Raising a lower bound with dressed operators: 6 electrons in 5 orbitals of cyanic acid with its O–C bond stretched to 2.95 Å

Cyanic acid (CHNO, SMILES OC#N), with its O–C bond stretched from 1.28 to 2.95 Å. Bond lengths in Å: C–N 1.14. We keep 6 electrons in 5 localized RHF/cc-pVDZ orbitals, and freeze the other 16. Filled in the mean field: 1 = σ(O–C), 2 = sp(N), 3 = π(C–N). Empty: 4 = σ*(O–C), 5 = π*(C–N).

Let a_p and b_p remove an up and a down electron from orbital p, and E_pq = a_p†a_q + b_p†b_q. Then H = Σ h_pq E_pq + ½ Σ (pq|rs) (E_pq E_rs − δ_qr E_ps) is defined by these rounded integrals, with h_pq = h_qp and (pq|rs) = (qp|rs) = (rs|pq). Any others are set to zero. That can drop small repulsion integrals, apart from their mean field, which we add to h. With that and the rounding, this H is only a model of the active space. Energies are in millihartree.
h11 = −1965, h22 = −2710, h33 = −2539, h44 = −1713, h55 = −2183, h12 = 106, h14 = 395, h24 = 148, h35 = 181
(11|11) = 454, (11|22) = 215, (11|33) = 311, (11|44) = 433, (11|55) = 351, (22|22) = 742, (22|33) = 482, (22|44) = 209, (22|55) = 489, (33|33) = 539, (33|44) = 260, (33|55) = 530, (44|44) = 513, (44|55) = 288, (55|55) = 556
(12|12) = 7, (13|13) = 18, (14|14) = 204, (15|15) = 36, (23|23) = 42, (24|24) = 27, (25|25) = 57, (34|34) = 8, (35|35) = 152, (45|45) = 18
(11|12) = −3, (11|14) = −54, (11|24) = 32, (11|35) = 87, (22|12) = −22, (22|14) = −58, (22|24) = −98, (22|35) = −167, (33|12) = −28, (33|14) = −115, (33|24) = −40, (33|35) = −42, (44|12) = 19, (44|14) = 81, (44|24) = 49, (44|35) = 52, (55|12) = −31, (55|14) = −137, (55|24) = −38, (55|35) = −18
(12|14) = 34, (12|24) = 7, (12|35) = −3, (13|15) = 25, (13|23) = −3, (13|25) = −6, (13|34) = −11, (13|45) = −17, (14|24) = 29, (14|35) = −46, (15|25) = −14, (15|34) = −15, (15|45) = −24, (23|25) = −46, (23|45) = 5, (24|35) = 35, (25|34) = 6, (25|45) = 2, (34|45) = 10

E₀ is the lowest energy of this finite-basis H for 6 electrons with total spin 0. ⟨H⟩ is linear in the moments γ_pq = ⟨E_pq⟩ and Γ(pq|rs) = ⟨E_pq E_rs⟩ − δ_qr γ_ps, the spin-free one- and two-electron reduced density matrices (RDMs). As H is real, we can take the state to be real, with γ_pq = γ_qp and Γ(pq|rs) = Γ(rs|pq) = Γ(qp|sr). Minimizing ⟨H⟩ over all values of the moments that meet a chosen set of necessary conditions is a semidefinite program, and gives a lower bound (the variational 2-RDM method, or bootstrap).

Our operators are the excitations E_pq, the triplet excitations M_pq = √6 b_p†a_q, the singlet pairs S_pq = b_q a_p + b_p a_q, the triplet pairs T_pq = √6 a_q a_p, the hole pairs S† and T†, and c_p = √2 a_p and c†. The square roots only clear fractions. Averaging a state over all directions of its spin leaves γ and Γ unchanged, so we always do so, for trial states too. Then γ and Γ determine the averages of our operators' products, through ⟨a_p†a_q⟩ = γ_pq/2, ⟨a_p†b_r†b_s a_q⟩ = [2Γ(pq|rs) + Γ(ps|rq)]/6 and ⟨a_p†a_r†a_s a_q⟩ = [Γ(pq|rs) − Γ(ps|rq)]/6, and the same with a and b exchanged.

The N-representability conditions that we impose are:
- Sum rules, two for the number of electrons and one for the total spin: Σ γ_pp = 6, Σ_r Γ(pq|rr) = 5γ_pq and Σ_r Γ(pr|rq) = −γ_pq.
- The square O†O has ⟨O†O⟩ ≥ 0 for every real combination O of the operators in a chosen basis, so that their moment matrix ⟨A†B⟩ is positive semidefinite. It has a block for each type of operator, and the constant 1 counts as type E. Complete blocks give the P (S, T), Q (S†, T†) and G (E, M) conditions.

For a cubic operator O, the three-body terms cancel in the anticommutator {O†, O} = O†O + OO†, which we take as its square. So ⟨{O†, O}⟩ ≥ 0 is one more condition on the same moments (Erdahl). Cubic operators in the basis get blocks of their own, with entries ⟨{A†, B}⟩. The blocks Ec and Ma hold the products E_pq c_r (spin 1/2) and M_pq a_r (spin 3/2), and if complete they give the T2 condition. Sc and Ta hold S_pq c_r (spin 1/2) and T_pq a_r (spin 3/2), and give T1. Not all are independent, as S_pq c_r + S_qr c_p + S_rp c_q = 0.

This H is small enough to diagonalize, so we do that first. To make a trial state, we take the main kets of the exact lowest state, and optimize and round their amplitudes. This trial state, which we don't normalize, gives an upper bound. In its kets, pq creates the singlet pair a_p†b_q† + a_q†b_p†, and pp creates a_p†b_p†.
ψ = 500|11 22 33⟩ − 292|22 33 44⟩ + 90|14 22 33⟩ − 84|11 22 55⟩ + 53|22 44 55⟩ + 46|12 33 44⟩ − 43|13 22 45⟩ − 20|11 33 55⟩ + 17|11 22 35⟩ − 17|11 24 35⟩ − 17|14 22 55⟩ − 17|22 35 44⟩ + 14|33 44 55⟩ − 10|11 33 44⟩ − 8|12 33 55⟩ − 8|14 22 35⟩ + 8|15 23 44⟩ − 7|22 33 55⟩ + 6|11 24 55⟩ − 5|12 44 55⟩ + 4|11 35 44⟩ − 4|14 33 55⟩ − 4|24 33 55⟩
Its energy is U ≈ −8961.584, and its correlation energy, counted from its first ket, is 167. The orbitals hold 1.45, 1.98, 1.92, 0.56 and 0.08 electrons, each rounded separately. By the gap we mean U minus the lower bound, and by a gain or loss a rise or fall of the lower bound. We also use E₀ to judge our progress and decide when to stop.

We start with every linear and quadratic operator in the basis. The bound is then −8967.52.

The solver's cost grows with the size of the moment matrix, so here we add dressed operators: fixed combinations of up to 4 terms, each of which takes only one row. To find candidates, we take the matrix that each cubic block would have if it were complete, as 1 − θ times its value at the minimizer plus θ times its value in ψ. We search it for small submatrices with a negative eigenvalue, and round the lowest eigenvectors of the most promising. There are three ways to use each: imposing only its own square, adding it to the basis as one operator, so that it can mix with the others in its block, and adding each of its terms separately. Each way includes the one before. At each step we try each candidate as one operator, and keep the one that gains most. Afterwards we compare the three ways for the winner and a random sample of the others. Choices are made before rounding, and ties or very near ties are broken arbitrarily. Gains, losses and computed bounds follow from the rounded gaps, so a very small gain or loss shows as zero. Moments, matrix entries, weights and other diagnostics are each rounded from unrounded values, so they can disagree in the last digits, or show as zero when small. Numbers are computed in floating point unless they are called proved. Proved bounds are rounded outwards, and the windows between them come from the printed numbers, as do percentages. By the minimizer we mean the optimal moments, taken near their analytic centre if they aren't unique.

The dual solution is a certificate: it writes ⟨H⟩ as the bound plus nonnegative terms, such as weighted squares. A term's slack is its value in ψ, so the slacks add up to the gap and show where the bound, or ψ, falls short. In a tight certificate, an operator's square can therefore have a large weight only if the operator nearly annihilates ψ. A certificate's split into squares isn't unique, so squares that we quote in different places can come from different splits.

Step 1. The gap is 5.94. We try 12 candidates, and show 6.
The minimizer has Γ(45|54) = −0.030 (−0.006 in ψ; coefficient 18 in ⟨H⟩, counting every term with this moment). For A = E45c3, B = E13c3 and C = E15c5,
⟨{A†, A}⟩ = 2γ44 − Γ(33|44) + Γ(33|55) + 2Γ(45|54) = 0.047
⟨{A†, B}⟩ = Γ(13|54) = 0.160, ⟨{B†, B}⟩ = γ11 − Γ(11|33) + Γ(33|33) = 0.53
⟨{A†, C}⟩ = −Γ(14|35) − Γ(15|34) = −0.24, ⟨{B†, C}⟩ = Γ(35|35) = −0.35, ⟨{C†, C}⟩ = γ11 − Γ(11|55) + Γ(55|55) = 1.45
So O = A − 0.2B + 0.1C has ⟨{O†, O}⟩ = −0.015, against 0.026 in ψ.
θ | O | ⟨{O†, O}⟩ | in ψ | gain from its square | as one operator | as separate terms
0 | E45c3 + 0.4 E13c5 − 0.3 E13c3 + 0.1 E15c5 | −0.036 | 0.017 | 0.59 | 0.59 | 0.62
0 | E45c3 − 0.2 E13c3 + 0.1 E15c5 | −0.015 | 0.026 | 0.15 | 0.15 | 0.18
0 | M11a4 + 0.7 M54a5 + 0.2 M31a5 − 0.1 M41a2 | −0.088 | 0.030 | 1.15 | 1.15 | 1.16
0.7 | M31a4 + 0.04 M52a4 − 0.03 M51a2 | −0.026 | 0.0033 | 0.34 | 0.34 | 0.34
0 | M53a5 + 0.2 M41a5 | −0.048 | 0.019 | 1.57 | 1.57 | 1.57
0 | S15c4 + 0.1 S11c5 + 0.1 S44c3 | −0.034 | 0.018 | 0.99 | 0.99 | 1.12
We keep M53a5 + 0.2 M41a5. To see why M53a5 and M41a5 go together, note that (M53a5)†|13 22 45⟩ = −(M41a5)†|22 33 44⟩. These kets have amplitudes −43 and −292 in ψ, so they cancel in the adjoint of M53a5 + 0.15 M41a5. Its square averages to 0.018 in ψ, against 0.061 for M53a5 alone.

Step 2. The gap is 4.37. We try 7 candidates, and show 5.
Terms with most slack, taking at most one from each block: the square of M53a5 + 0.2 M41a5 with weight 56 has 1.1; the square of E15 − 0.75 E23 − 0.63 E25 − 0.56 E45 + … with weight 29 has 0.6; the square of M11 − 0.9 M35 + 0.85 M21 + 0.82 M14 + … with weight 6.7 has 0.34.
The minimizer has γ11 = 1.466 (1.453 in ψ) and Γ(44|44) = 0.491 (0.497 in ψ). For A = S44c1 and B = S44c2,
⟨{A†, A}⟩ = 8 − 4γ11 − 8γ44 + 4Γ(11|44) + 4Γ(44|44) = 0.025
⟨{A†, B}⟩ = −4γ12 + 4Γ(12|44) = −0.320, ⟨{B†, B}⟩ = 8 − 4γ22 − 8γ44 + 4Γ(22|44) + 4Γ(44|44) = 1.89
So O = A + 0.2B has ⟨{O†, O}⟩ = −0.027, against 0.010 in ψ.
θ | O | ⟨{O†, O}⟩ | in ψ | gain from its square | as one operator | as separate terms
0 | E15c3 − 0.6 E13c5 + 0.3 E45c5 − 0.2 E43c3 | −0.027 | 0.022 | 0.06 | 0.06 | 0.07
0 | M11a4 + 0.2 M12a4 + 0.1 M31a5 + 0.1 M51a3 | −0.038 | 0.017 | 0.36 | 0.36 | 0.47
0.7 | M11a4 + 0.15 M12a4 + 0.13 M31a5 + 0.06 M51a3 | −0.042 | 0.0085 | 0.46 | 0.46 | 0.47
0 | S15c3 + 0.1 S33c4 − 0.04 S55c4 | −0.029 | 0.011 | 0.26 | 0.26 | 0.28
0 | S44c1 + 0.2 S44c2 | −0.027 | 0.010 | 0.10 | 0.10 | 0.12
We keep M11a4 + 0.15 M12a4 + 0.13 M31a5 + 0.06 M51a3. Note that M11a4|13 22 45⟩ = M51a3|11 22 33⟩. These kets have amplitudes −43 and 500 in ψ, so they cancel in M11a4 + 0.086 M51a3. Its square averages to 0.062 in ψ, against 0.10 for M11a4 alone.

Step 3. The gap is 3.91. We try 9 candidates, and show 4.
Slack in each block or other part of the certificate, leaving out any that rounds to zero: E 1.64, M 0.44, S 0.36, S† 0.34, T† 0.20, Ma 0.93.
The minimizer has Γ(13|34) = −0.086 (−0.112 in ψ; coefficient −22 in ⟨H⟩) and Γ(34|54) = −0.010 (−0.001 in ψ; coefficient 20 in ⟨H⟩). For A = M43a5, B = M41a4, C = M33a4 and D = M34a5,
⟨{A†, A}⟩ = 3γ44 − 2Γ(33|44) + Γ(33|55) − Γ(34|43) − Γ(35|53) − 2Γ(44|55) − Γ(45|54) = 0.016
⟨{A†, B}⟩ = Γ(13|45) − Γ(15|43) = 0.026, ⟨{B†, B}⟩ = 3γ44 − Γ(11|44) − 2Γ(14|41) − 3Γ(44|44) = 0.073
⟨{A†, C}⟩ = −3Γ(34|54) = 0.029, ⟨{B†, C}⟩ = −2Γ(13|34) − Γ(14|33) = −0.001, ⟨{C†, C}⟩ = 3γ33 − 3Γ(33|33) − Γ(33|44) − 2Γ(34|43) = 0.08
⟨{A†, D}⟩ = −3Γ(34|34) = −0.12, ⟨{B†, D}⟩ = Γ(14|35) + 2Γ(15|34) = 0.41, ⟨{C†, D}⟩ = 3Γ(33|35) + Γ(34|45) − Γ(35|44) = 0.18, ⟨{D†, D}⟩ = 3γ33 − 2Γ(33|44) − 2Γ(33|55) − Γ(34|43) − Γ(35|53) + Γ(44|55) − Γ(45|54) = 4.14
So O = A − 0.7B − 0.5C + 0.1D has ⟨{O†, O}⟩ = −0.052, against 0.038 in ψ.
θ | O | ⟨{O†, O}⟩ | in ψ | gain from its square | as one operator | as separate terms
0 | M43a5 − 0.7 M41a4 − 0.5 M33a4 + 0.1 M34a5 | −0.052 | 0.038 | 0.08 | 0.22 | 0.53
0.7 | M31a4 − 0.3 M51a4 − 0.16 M33a5 − 0.04 M51a2 | −0.010 | 0.0034 | 0.05 | 0.06 | 0.09
0 | S44c1 − 0.9 S45c3 + 0.6 S24c1 − 0.1 S33c1 | −0.038 | 0.050 | 0.04 | 0.04 | 0.05
0 | S33c5 − 0.9 S15c4 − 0.7 S13c4 − 0.2 S22c5 | −0.075 | 0.025 | 0.16 | 0.16 | 0.16
We keep M43a5 − 0.7 M41a4 − 0.5 M33a4 + 0.1 M34a5. Note that (M41a4)†|13 22 45⟩ = −(M34a5)†|11 22 33⟩. These kets have amplitudes −43 and 500 in ψ, so they cancel in the adjoint of M41a4 − 0.086 M34a5. Its square averages to 0.035 in ψ, against 0.069 for M41a4 alone.

Step 4. The gap is 3.69. We try 7 candidates, and show 5.
The minimizer has Γ(11|14) = 0.234 (0.249 in ψ; coefficient −108 in ⟨H⟩) and Γ(13|54) = 0.175 (0.142 in ψ; coefficient −34 in ⟨H⟩). For A = M41a4, B = M11a4, C = M53a4 and D = M34a5,
⟨{A†, A}⟩ = 3γ44 − Γ(11|44) − 2Γ(14|41) − 3Γ(44|44) = 0.083
⟨{A†, B}⟩ = 3γ14 − 3Γ(11|14) − 3Γ(14|44) = 0.026, ⟨{B†, B}⟩ = 3γ11 − 3Γ(11|11) − Γ(11|44) − 2Γ(14|41) = 0.115
⟨{A†, C}⟩ = −2Γ(13|54) − Γ(14|53) = −0.309, ⟨{B†, C}⟩ = −Γ(11|35) − 2Γ(13|51) = 0.100, ⟨{C†, C}⟩ = 3γ55 + Γ(33|44) − 2Γ(33|55) − Γ(34|43) − Γ(35|53) − 2Γ(44|55) − Γ(45|54) = 1.67
⟨{A†, D}⟩ = Γ(14|35) + 2Γ(15|34) = 0.462, ⟨{B†, D}⟩ = Γ(11|35) + 2Γ(13|51) = −0.10, ⟨{C†, D}⟩ = 3Γ(35|35) = −0.97, ⟨{D†, D}⟩ = 3γ33 − 2Γ(33|44) − 2Γ(33|55) − Γ(34|43) − Γ(35|53) + Γ(44|55) − Γ(45|54) = 4.14
So O = A − 0.4B + 0.2C − 0.08D has ⟨{O†, O}⟩ = −0.015, against 0.026 in ψ.
θ | O | ⟨{O†, O}⟩ | in ψ | gain from its square | as one operator | as separate terms
0 | E45c3 + 0.5 E13c5 − 0.3 E13c3 + 0.15 E15c5 | −0.0088 | 0.017 | 0.03 | 0.03 | 0.03
0 | M41a4 − 0.4 M11a4 + 0.2 M53a4 − 0.08 M34a5 | −0.015 | 0.026 | 0.03 | 0.60 | 0.72
0.7 | M31a4 − 0.2 M51a4 − 0.1 M23a4 − 0.03 M51a2 | −0.011 | 0.0025 | 0.05 | 0.05 | 0.08
0 | M53a5 + 0.2 M41a5 + 0.06 M21a5 | −0.0046 | 0.018 | 0.13 | 0.14 | 0.14
0 | S45c3 − 0.7 S15c3 + 0.1 S33c1 − 0.1 S55c1 | −0.019 | 0.022 | 0.10 | 0.10 | 0.14
We keep M41a4 − 0.4 M11a4 + 0.2 M53a4 − 0.08 M34a5. Note that M41a4|13 22 45⟩ = −M53a4|22 33 44⟩. These kets have amplitudes −43 and −292 in ψ, so they cancel in M41a4 + 0.15 M53a4. Its square averages to 0.029 in ψ, against 0.069 for M41a4 alone.

Step 5. The gap is 3.09. We try 9 candidates, and show 4.
Terms with most slack: the square of E35 + 0.87 E44 + 0.81 E11 − 1.66 + … with weight 169 has 0.5; the square of M11a4 − 0.48 M41a4 + 0.12 M12a4 + 0.11 M31a5 + … with weight 50 has 0.22.
The minimizer has Γ(33|33) = 1.878 (1.897 in ψ) and γ55 = 0.092 (0.084 in ψ). For A = S33c5, B = S12c5 and C = S22c5,
⟨{A†, A}⟩ = 8 − 8γ33 − 4γ55 + 4Γ(33|33) + 4Γ(33|55) = 0.006
⟨{A†, B}⟩ = 4Γ(13|23) = −0.034, ⟨{B†, B}⟩ = 4 − 2γ11 − 2γ22 − 2γ55 + 2Γ(11|22) + Γ(11|55) + 2Γ(12|21) + Γ(22|55) = 0.17
⟨{A†, C}⟩ = 4Γ(23|23) = 0.066, ⟨{B†, C}⟩ = −4γ12 + 4Γ(12|22) + 2Γ(12|55) = 0.02, ⟨{C†, C}⟩ = 8 − 8γ22 − 4γ55 + 4Γ(22|22) + 4Γ(22|55) = 0.30
So O = A + 0.2B − 0.2C has ⟨{O†, O}⟩ = −0.017, against 0.0064 in ψ.
θ | O | ⟨{O†, O}⟩ | in ψ | gain from its square | as one operator | as separate terms
0 | M54a5 + 0.5 M51a5 | −0.015 | 0.012 | 0.05 | 0.28 | 0.29
0.7 | M54a5 + 0.4 M51a5 − 0.3 M21a4 + 0.02 M52a3 | −0.019 | 0.0044 | 0.14 | 0.25 | 0.50
0 | S33c5 + 0.2 S12c5 − 0.2 S22c5 | −0.017 | 0.0064 | 0.12 | 0.12 | 0.13
0 | S45c3 − 0.9 S15c3 + 0.1 S33c1 − 0.1 S55c1 | −0.033 | 0.027 | 0.13 | 0.13 | 0.16
We keep M54a5 + 0.5 M51a5.

Step 6. The gap is 2.813. We try 9 candidates, and show 6.
The minimizer has Γ(33|33) = 1.869 (1.897 in ψ) and γ55 = 0.093 (0.084 in ψ). For A = S33c5, B = S14c5, C = S12c5 and D = S11c5,
⟨{A†, A}⟩ = 8 − 8γ33 − 4γ55 + 4Γ(33|33) + 4Γ(33|55) = −0.002
⟨{A†, B}⟩ = 4Γ(13|43) = 0.002, ⟨{B†, B}⟩ = 4 − 2γ11 − 2γ44 − 2γ55 + 2Γ(11|44) + Γ(11|55) + 2Γ(14|41) + Γ(44|55) = 0.176
⟨{A†, C}⟩ = 4Γ(13|23) = −0.033, ⟨{B†, C}⟩ = −2γ24 + 2Γ(11|24) + 2Γ(12|41) + Γ(24|55) = 0.088, ⟨{C†, C}⟩ = 4 − 2γ11 − 2γ22 − 2γ55 + 2Γ(11|22) + Γ(11|55) + 2Γ(12|21) + Γ(22|55) = 0.17
⟨{A†, D}⟩ = 4Γ(13|13) = 0.043, ⟨{B†, D}⟩ = −4γ14 + 4Γ(11|14) + 2Γ(14|55) = 0.57, ⟨{C†, D}⟩ = −4γ12 + 4Γ(11|12) + 2Γ(12|55) = 0.33, ⟨{D†, D}⟩ = 8 − 8γ11 − 4γ55 + 4Γ(11|11) + 4Γ(11|55) = 1.91
So O = A + 0.5B + 0.3C − 0.2D has ⟨{O†, O}⟩ = −0.029, against 0.015 in ψ.
θ | O | ⟨{O†, O}⟩ | in ψ | gain from its square | as one operator | as separate terms
0 | M31a4 − 0.1 M23a4 + 0.05 M52a4 − 0.03 M51a2 | −0.013 | 0.0029 | 0.063 | 0.104 | 0.106
0.7 | M31a4 − 0.1 M23a4 + 0.04 M52a4 − 0.03 M51a2 | −0.013 | 0.0027 | 0.061 | 0.104 | 0.106
0.7 | S33c5 + 0.2 S12c5 − 0.2 S22c5 | −0.023 | 0.0064 | 0.144 | 0.144 | 0.150
0 | S33c5 + 0.3 S12c5 − 0.2 S22c5 − 0.1 S11c5 | −0.028 | 0.012 | 0.138 | 0.138 | 0.215
0.7 | S33c5 + 0.2 S12c5 − 0.2 S22c5 − 0.04 S11c5 | −0.028 | 0.0049 | 0.207 | 0.207 | 0.215
0 | S33c5 + 0.5 S14c5 + 0.3 S12c5 − 0.2 S11c5 | −0.029 | 0.015 | 0.174 | 0.174 | 0.221
We keep S33c5 + 0.2 S12c5 − 0.2 S22c5 − 0.04 S11c5. Since S33c5 takes an electron from the nearly empty π*(C–N), and its adjoint puts an electron into the nearly full π(C–N), both nearly annihilate ψ, and its square averages to only 0.018 there.

Step 7. The gap is 2.606. We try 8 candidates, and show 6.
Slack by part: E 0.97, M 0.34, S 0.19, S† 0.54, T† 0.17, Ma 0.32, Sc 0.08.
The minimizer has Γ(13|54) = 0.18 (0.14 in ψ; coefficient −34 in ⟨H⟩) and γ44 = 0.556 (0.562 in ψ). For A = E43c5, B = E45c3, C = E13c3 and D = E15c5,
⟨{A†, A}⟩ = 2γ44 + Γ(33|55) + 2Γ(34|43) − Γ(44|55) = 0.042
⟨{A†, B}⟩ = −γ44 − Γ(34|43) + Γ(35|53) − Γ(45|54) = −0.047, ⟨{B†, B}⟩ = 2γ44 − Γ(33|44) + Γ(33|55) + 2Γ(45|54) = 0.094
⟨{A†, C}⟩ = −Γ(13|54) − Γ(14|53) = −0.137, ⟨{B†, C}⟩ = Γ(13|54) = 0.182, ⟨{C†, C}⟩ = γ11 − Γ(11|33) + Γ(33|33) = 0.531
⟨{A†, D}⟩ = Γ(15|34) = 0.192, ⟨{B†, D}⟩ = −Γ(14|35) − Γ(15|34) = −0.280, ⟨{C†, D}⟩ = Γ(35|35) = −0.325, ⟨{D†, D}⟩ = γ11 − Γ(11|55) + Γ(55|55) = 1.41
So O = A − 0.7B + 0.4C − 0.2D has ⟨{O†, O}⟩ = −0.020, against 0.033 in ψ.
θ | O | ⟨{O†, O}⟩ | in ψ | gain from its square | as one operator | as separate terms
0 | E43c5 − 0.7 E45c3 + 0.4 E13c3 − 0.2 E15c5 | −0.020 | 0.033 | 0.020 | 0.020 | 0.023
0 | M43a5 − 0.7 M54a5 − 0.2 M52a5 − 0.05 M31a5 | −0.016 | 0.015 | 0.020 | 0.095 | 0.283
0 | M43a5 − 0.6 M54a5 | −0.0072 | 0.017 | 0.008 | 0.026 | 0.037
0 | S55c3 + 0.05 S11c3 − 0.05 S12c3 + 0.05 S22c3 | −0.016 | 0.0091 | 0.046 | 0.064 | 0.078
0.7 | S55c3 − 0.04 S12c3 + 0.04 S22c3 + 0.02 S11c3 | −0.011 | 0.0007 | 0.025 | 0.068 | 0.078
0 | S14c5 − 0.4 S11c5 + 0.4 S13c4 + 0.1 S23c4 | −0.0081 | 0.015 | 0.015 | 0.069 | 0.166
We keep M43a5 − 0.7 M54a5 − 0.2 M52a5 − 0.05 M31a5. Since M43a5 takes an electron from the nearly empty π*(C–N), and its adjoint puts an electron into the nearly full π(C–N), both nearly annihilate ψ, and its square averages to only 0.011 there.

Step 8. The gap is 2.511. We try 6 candidates, and show 4.
The minimizer has Γ(13|54) = 0.173 (0.142 in ψ; coefficient −34 in ⟨H⟩) and γ44 = 0.556 (0.562 in ψ). For A = E45c3, B = E13c5, C = E13c3 and D = E15c5,
⟨{A†, A}⟩ = 2γ44 − Γ(33|44) + Γ(33|55) + 2Γ(45|54) = 0.0832
⟨{A†, B}⟩ = −γ14 − Γ(13|34) − Γ(15|54) = −0.005, ⟨{B†, B}⟩ = 2γ11 − Γ(11|55) + 2Γ(13|31) + Γ(33|55) = 0.094
⟨{A†, C}⟩ = Γ(13|54) = 0.173, ⟨{B†, C}⟩ = −Γ(11|35) − Γ(13|51) + Γ(33|35) = 0.082, ⟨{C†, C}⟩ = γ11 − Γ(11|33) + Γ(33|33) = 0.53
⟨{A†, D}⟩ = −Γ(14|35) − Γ(15|34) = −0.269, ⟨{B†, D}⟩ = Γ(13|51) + Γ(35|55) = −0.092, ⟨{C†, D}⟩ = Γ(35|35) = −0.32, ⟨{D†, D}⟩ = γ11 − Γ(11|55) + Γ(55|55) = 1.41
So O = A + 0.4B − 0.3C + 0.15D has ⟨{O†, O}⟩ = −0.013, against 0.018 in ψ.
θ | O | ⟨{O†, O}⟩ | in ψ | gain from its square | as one operator | as separate terms
0 | E45c3 + 0.4 E13c5 − 0.3 E13c3 + 0.15 E15c5 | −0.013 | 0.018 | 0.075 | 0.075 | 0.076
0 | S14c5 − 0.3 S11c5 + 0.06 S12c3 + 0.06 S44c3 | −0.011 | 0.0064 | 0.066 | 0.181 | 0.190
0 | S44c1 − 0.7 S14c2 − 0.3 S12c4 − 0.05 S55c1 | −0.011 | 0.014 | 0.037 | 0.037 | 0.040
0 | S44c1 − 0.4 S14c2 + 0.3 S24c1 − 0.05 S55c1 | −0.011 | 0.014 | 0.037 | 0.037 | 0.040
We keep S14c5 − 0.3 S11c5 + 0.06 S12c3 + 0.06 S44c3. Note that (S14c5)†|14 22 33⟩ = −(S11c5)†|22 33 44⟩. These kets have amplitudes 90 and −292 in ψ, so they cancel in the adjoint of S14c5 − 0.31 S11c5. Its square averages to 0.011 in ψ, against 0.19 for S14c5 alone.

Step 9. The gap is 2.330. We try 9 candidates, and show 6.
The minimizer has Γ(24|42) = −0.521 (−0.541 in ψ; coefficient 27 in ⟨H⟩) and γ24 = −0.014 (−0.031 in ψ; coefficient 296 in ⟨H⟩). For A = M22a4, B = M42a4, C = M21a2 and D = M32a3,
⟨{A†, A}⟩ = 3γ22 − 3Γ(22|22) − Γ(22|44) − 2Γ(24|42) = 0.0409
⟨{A†, B}⟩ = 3γ24 − 3Γ(22|24) − 3Γ(24|44) = 0.0869, ⟨{B†, B}⟩ = 3γ44 − Γ(22|44) − 2Γ(24|42) − 3Γ(44|44) = 0.175
⟨{A†, C}⟩ = 2Γ(12|24) + Γ(14|22) = −0.0024, ⟨{B†, C}⟩ = Γ(12|44) + 2Γ(14|42) = 0.005, ⟨{C†, C}⟩ = 3γ22 − Γ(11|22) − 2Γ(12|21) − 3Γ(22|22) = 0.026
⟨{A†, D}⟩ = −2Γ(23|34) − Γ(24|33) = −0.009, ⟨{B†, D}⟩ = −Γ(33|44) − 2Γ(34|43) = −0.012, ⟨{C†, D}⟩ = Γ(12|33) + 2Γ(13|32) = −0.026, ⟨{D†, D}⟩ = 3γ33 − Γ(22|33) − 2Γ(23|32) − 3Γ(33|33) = 0.08
So O = A − 0.5B + 0.3C + 0.1D has ⟨{O†, O}⟩ = −0.0042, against 0.013 in ψ.
θ | O | ⟨{O†, O}⟩ | in ψ | gain from its square | as one operator | as separate terms
0 | E43c5 − 0.8 E45c3 + 0.4 E13c3 − 0.2 E15c5 | −0.018 | 0.032 | 0.023 | 0.023 | 0.025
0 | M13a5 + 0.6 M43a5 − 0.3 M33a4 + 0.06 M51a3 | −0.012 | 0.014 | 0.050 | 0.077 | 0.253
0 | M13a5 + 0.5 M43a5 + 0.04 M51a3 | −0.0076 | 0.0093 | 0.030 | 0.118 | 0.229
0 | M22a4 − 0.5 M42a4 + 0.3 M21a2 + 0.1 M32a3 | −0.0042 | 0.013 | 0.008 | 0.024 | 0.424
0.7 | S55c3 − 0.04 S12c3 + 0.04 S22c3 + 0.02 S11c3 | −0.016 | 0.0007 | 0.050 | 0.124 | 0.139
0 | S55c3 − 0.05 S12c3 + 0.05 S22c3 + 0.04 S11c3 | −0.018 | 0.0057 | 0.062 | 0.113 | 0.139
We keep S55c3 − 0.04 S12c3 + 0.04 S22c3 + 0.02 S11c3.

Step 10. The gap is 2.206. We try 6 candidates, and show 5.
θ | O | ⟨{O†, O}⟩ | in ψ | gain from its square | as one operator | as separate terms
0 | E45c3 + 0.4 E13c5 − 0.3 E13c3 + 0.16 E15c5 | −0.013 | 0.019 | 0.058 | 0.058 | 0.058
0 | M43a5 + 0.8 M13a5 + 0.5 M51a5 + 0.05 M34a5 | −0.017 | 0.019 | 0.074 | 0.227 | 0.366
0 | M43a5 + 0.8 M13a5 + 0.3 M51a5 | −0.010 | 0.015 | 0.045 | 0.158 | 0.310
0 | M43a5 + 0.9 M13a5 + 0.3 M51a5 − 0.1 M32a5 | −0.015 | 0.015 | 0.081 | 0.140 | 0.328
0 | S45c3 + 0.5 S13c5 − 0.16 S55c1 + 0.1 S33c1 | −0.012 | 0.023 | 0.048 | 0.048 | 0.065
We keep M43a5 + 0.8 M13a5 + 0.5 M51a5 + 0.05 M34a5.

Step 11. The gap is 1.979. We try 6 candidates, and show 5.
Terms with most slack: the square of E35 + 0.59 E11 + 0.54 E44 − 1.28 + … with weight 250 has 0.41; the square of M11a4 − 0.65 M41a4 + 0.3 M43a5 + 0.19 M13a5 + … with weight 41 has 0.23.
θ | O | ⟨{O†, O}⟩ | in ψ | gain from its square | as one operator | as separate terms
0 | M43a5 + 0.5 M13a5 + 0.2 M23a5 − 0.2 M41a4 | −0.0060 | 0.011 | 0.024 | 0.069 | 0.182
0 | M22a4 − 0.3 M11a2 + 0.3 M32a3 − 0.3 M42a4 | −0.0084 | 0.0060 | 0.050 | 0.099 | 0.293
0 | M22a4 − 0.5 M11a2 + 0.5 M32a3 | −0.0031 | 0.0070 | 0.011 | 0.100 | 0.240
0 | M22a4 − 0.4 M42a4 − 0.15 M11a2 | −0.0037 | 0.0073 | 0.010 | 0.057 | 0.244
0 | S15c3 − 0.3 S25c3 + 0.1 S33c4 − 0.04 S55c4 | −0.0042 | 0.0084 | 0.016 | 0.016 | 0.017
We keep M22a4 − 0.5 M11a2 + 0.5 M32a3.

Step 12. The gap is 1.879. We try 4 candidates.
Slack by part: E 0.66, M 0.11, S 0.15, S† 0.33, T† 0.07, Ma 0.40, Sc 0.16.
θ | O | ⟨{O†, O}⟩ | in ψ | gain from its square | as one operator | as separate terms
0 | S33c5 + 0.28 S12c5 − 0.2 S22c5 − 0.07 S11c5 | −0.00033 | 0.0073 | 0.000 | 0.018 | 0.028
0 | S44c1 − 0.4 S11c4 + 0.3 S24c1 + 0.1 S44c2 | −0.0055 | 0.0023 | 0.024 | 0.024 | 0.040
0 | S44c1 − 0.4 S11c4 + 0.4 S24c1 − 0.3 S14c2 | −0.0047 | 0.0057 | 0.010 | 0.010 | 0.014
0 | S44c1 + 0.27 S24c1 + 0.14 S44c2 | −0.00029 | 0.0068 | 0.000 | 0.000 | 0.000
We keep S44c1 − 0.4 S11c4 + 0.3 S24c1 + 0.1 S44c2.

Step 13. The gap is 1.855. We try 2 candidates.
θ | O | ⟨{O†, O}⟩ | in ψ | gain from its square | as one operator | as separate terms
0 | S33c5 + 0.29 S12c5 − 0.195 S22c5 − 0.068 S11c5 | −0.000034 | 0.0071 | 0.000 | 0.028 | 0.037
0 | S44c1 − 0.4 S11c4 + 0.3 S24c1 + 0.12 S44c2 | −0.0015 | 0.0020 | 0.014 | 0.015 | 0.016
We keep S33c5 + 0.29 S12c5 − 0.195 S22c5 − 0.068 S11c5.

With 13 dressed operators, the bound is −8963.411 and the gap is 1.827. We stop here to keep the program small. The operators' squares alone would leave a gap of 3.71, and their separate terms (32 operators) would leave 1.488.
For comparison, a greedy search with up to 13 plain operators, which also adds many operators at once and prunes them, picks these, with the gap after each: M41a5 and M53a5 → 4.37; M11a3 and M21a5 → 3.86; M24a5 → 3.77; M14a5 → 3.60; M11a5, M31a4, M33a5 and M41a3 → 3.38; M13a4 → 3.32; M51a2 → 3.27; M51a4 → 3.21.

Completing every cubic block would leave a gap of 0.212.

The sum-of-squares certificate for the conditions that we chose, rounded to rational numbers and verified in exact arithmetic, proves E₀ ≥ −8963.411. These are some of its main squares:
weight | operator | slack
261 | E35 + 0.52 E11 + 0.42 E44 − 1.2 + … | 0.40
87 | S14† − 0.49 S11† − 0.32 S33† − 0.26 S35† + … | 0.05
60 | E14 + 0.87 E44 + 0.61 E41 − 0.56 + … | 0.16
45 | S55 + 0.17 S33 − 0.16 S14 + 0.1 S35 + … | 0.13
43 | S11† + 0.6 S44† + 0.24 S12† + 0.17 S24† + … | 0.04
51 | M11a4 − 0.6 M41a4 + 0.12 M54a5 + 0.12 M43a5 + … | 0.24

With the trial state, we have proved −8963.411 ≤ E₀ ≤ −8961.583, a window of 1.828, or 1.1% of ψ's correlation energy. Our earlier diagonalization gave E₀ ≈ −8961.677, so the lower bound is off by 1.734 and the upper by 0.094.